Exact dimer ground states of the spin-(½, ½, 3/2) bond-alternating diamond chain

Each cell n ∈ ℤ has spins aₙ, bₙ and cₙ of lengths ½, ½ and 3/2 (ħ = 1), in that order. With Tₙ = aₙ + bₙ,

H = D + λV, D = Σₙ 0.5 Tₙ², V = Σₙ [cₙ·Tₙ₊₁ + 2 cₙ·Tₙ].

Singlets on these dimers have energy 0. Bracket the range −λ₋ ≤ λ ≤ λ₊ in which no state is lower.

Bounds are rounded outwards (lower ones down, upper ones up), but values after ≈ are rounded to the nearest. Percentages come from the printed bounds.

If C is a spin, or a sum of spins, outside a dimer of total spin T, and has length at most ℓ, then −r T²/2 ≤ C·T ≤ ℓ T²/2, with r = 1 for ℓ = ½ and ℓ + 1 otherwise, the triplet being the worst case. H ≥ 0 as long as each dimer's term in D pays for its terms in λV.

For λ > 0, the terms of V, grouped by dimer, obey (cₙ₋₁ + cₙ)·Tₙ + cₙ·Tₙ ≥ −(4 + 5/2) Tₙ²/2, so λ₊ ≥ 2/13. H is also the sum of the translates of

0.5 T₂² + λ[c₁·T₂ + 2 c₂·T₂],

which on c₁…c₂ first turns negative at |λ| = 0.3333 for total spin 0, 0.2061 for 1, 0.1624 for 2 and 0.5840 for 3 (and no sooner for any other), so λ₊ ≥ 0.162.

Any state with ⟨λV⟩ < 0 wins once |λ| > ⟨D⟩/|⟨V⟩|. Trial states that gained little or nothing are left out. As a product state that repeats every two cells, couple a₁ with b₁ to a singlet, so that ⟨a₁·b₁⟩ = −3/4; couple c₁ with a₂ to total spin 1, pointing up, so that ⟨c₁·a₂⟩ = −5/4, ⟨cᶻ₁⟩ = 5/4 and ⟨aᶻ₂⟩ = −1/4; likewise c₂ with b₂, pointing up. Per cell this has ⟨D⟩ = 13/32 and ⟨V⟩ = −75/32, so λ₊ ≤ 13/75 ≈ 0.1733. The best state of a finite run, with singlets and unpolarized lone spins elsewhere, gives λ₊ ≤ 0.1624 on c₁…c₂ (total spin 2). Sharing each term among its copies in a cluster, equally or optimally, gives these lower bounds on λ₊:

best cluster tried of each length | equal shares | optimized | short of 0.1624 by | time
c₁…c₂ | 0.1623 | 0.1623 | 0.062% | 0.03 s

So 0.1623 ≤ λ₊ ≤ 0.1624. The lower bound comes from the row c₁…c₂, and the upper from the finite run c₁…c₂, by separate certificates that are not printed.

For λ < 0, the terms of −V, grouped by dimer, obey −(cₙ₋₁ + cₙ)·Tₙ − cₙ·Tₙ ≥ −(3 + 3/2) Tₙ²/2, so λ₋ ≥ 2/9.

As a product state that repeats every cell, point a₁, b₁, c₁ up. Per cell this has ⟨D⟩ = 1 and ⟨V⟩ = 9/2, so λ₋ ≤ 2/9 ≈ 0.2222. So λ₋ = 2/9 exactly.